A two-electron GaAs quantum dot in a magnetic field

Two electrons move in a continuous plane with ħω₀ = 10 meV of parabolic confinement and a perpendicular field of 7 T. GaAs is modelled by one band with m* = 0.067, dielectric constant 12.4 and |g*| = 0.44, taking 1 hartree = 27211.4 meV and μ_B = 0.057884 meV/T as exact. Is the ground state a singlet or a triplet?

Bounds on ε, on energies and on the fields at which levels change order are rounded outwards (lower ones down, upper ones up). Percentages come from the printed bounds.

In meV, ½ħω_c = 0.057884 × 7/0.067 = 6.047582, ħω = √(10² + 6.047582²) = 11.68646, and the effective hartree is 27211.4 × 0.067/12.4² = 11.85720. So the relative motion is p² + r²/4 + λ/r with λ = √(11.85720/11.68646) = 1.007279. If λ/r raises its lowest level of angular momentum m by ε, the energy is 11.68646(2 + m + ε) − 6.047582m, less 0.44 × 0.057884 × 7 = 0.178283 for the triplets of odd m. Only m ≥ 0 can win.

In the free state, Bazley gives ε ≥ min(λ/⟨r⟩, 2), and first order ε ≤ λ⟨r⟩/(2m + 1). The tangent 1/r ≥ 3/2a − r²/2a³ leaves an oscillator.
m | ⟨r⟩ | Bazley | a | tangent | first order
0 | √(π/2) | 0.803 | 1.6 | 0.9443 + 1(√0.5082 − 1), so 0.657 | 1.263
1 | (3/2)√(π/2) | 0.535 | 2.1 | 0.7195 + 2(√0.7825 − 1), so 0.488 | 0.632
2 | (15/8)√(π/2) | 0.428 | 2.5 | 0.6044 + 3(√0.8711 − 1), so 0.404 | 0.474

Now let f be that state times n powers of r. Rayleigh–Ritz gives upper bounds, and the inner projection λ/r ≥ λ|g⟩⟨g|r|g⟩⁻¹⟨g|, on the functions g = (free Hamiltonian − energy)f, gives lower ones.
m | at λ = 0 | simple bounds | n = 8
0 | 23.373 | [32.757, 38.133] | [35.12890, 35.12891]
1 | 28.834 | [35.085, 36.220] | [35.85282, 35.85283]
2 | 34.651 | [39.652, 40.191] | [40.05633, 40.05634]
The tangent at a = 2.9 puts m = 3 above 44.227 even with the Zeeman term, and rises by about 5.1 for each further m. So the ground state is the m = 0 singlet, with the m = 1 triplet 0.72391 to 0.72393 meV higher. Of the listed m, the simple bounds would leave m = 0 and 1 open.

The first five m have these energies at other fields, where a higher m may lie lower.
B (T) | ħω | λ | m = 0 | m = 1 | m = 2 | m = 3 | m = 4
0 | √(100 + 0²) = 10.00 | 1.089 | [30.717, 30.718] | [36.468, 36.469] | [44.991, 44.992] | [54.201, 54.202] | [63.693, 63.694]
1.75 | √(100 + 1.512²) = 10.11 | 1.083 | [31.017, 31.018] | [35.291, 35.292] | [42.451, 42.452] | [50.213, 50.214] | [58.348, 58.349]
3.5 | √(100 + 3.024²) = 10.45 | 1.065 | [31.894, 31.895] | [34.847, 34.848] | [40.845, 40.846] | [47.370, 47.371] | [54.363, 54.364]
10.5 | √(100 + 9.0714²) = 13.501 | 0.9371 | [39.802, 39.803] | [38.735, 38.736] | [41.682, 41.683] | [44.917, 44.918] | [49.021, 49.022]
14 | √(100 + 12.095²) = 15.694 | 0.8692 | [45.365, 45.366] | [42.816, 42.817] | [44.868, 44.869] | [47.105, 47.106] | [50.418, 50.419]
21 | √(100 + 18.14275²) = 20.71616 | 0.7565 | [57.851, 57.852] | [52.927, 52.928] | [53.817, 53.818] | [54.691, 54.692] | [57.058, 57.059]

These selected pairs of levels provably change order:
m | n | between (T) | width/upper end | time
0 and 1 | 2 | 8.305 and 8.333 | 0.34% | 0.31 s
0 and 1 | 3 | 8.3273 and 8.3285 | 0.014% | 0.28 s
0 and 1 | 4 | 8.32826 and 8.32834 | 0.00096% | 0.27 s
0 and 1 | 6 | 8.32832 and 8.32833 | 0.00012% | 0.25 s
1 and 3 | 8 | 28.70033 and 28.70034 | 3.5×10⁻⁵% | 0.34 s
1 and 2 | 8 | 30.30306 and 30.30307 | 3.3×10⁻⁵% | 0.32 s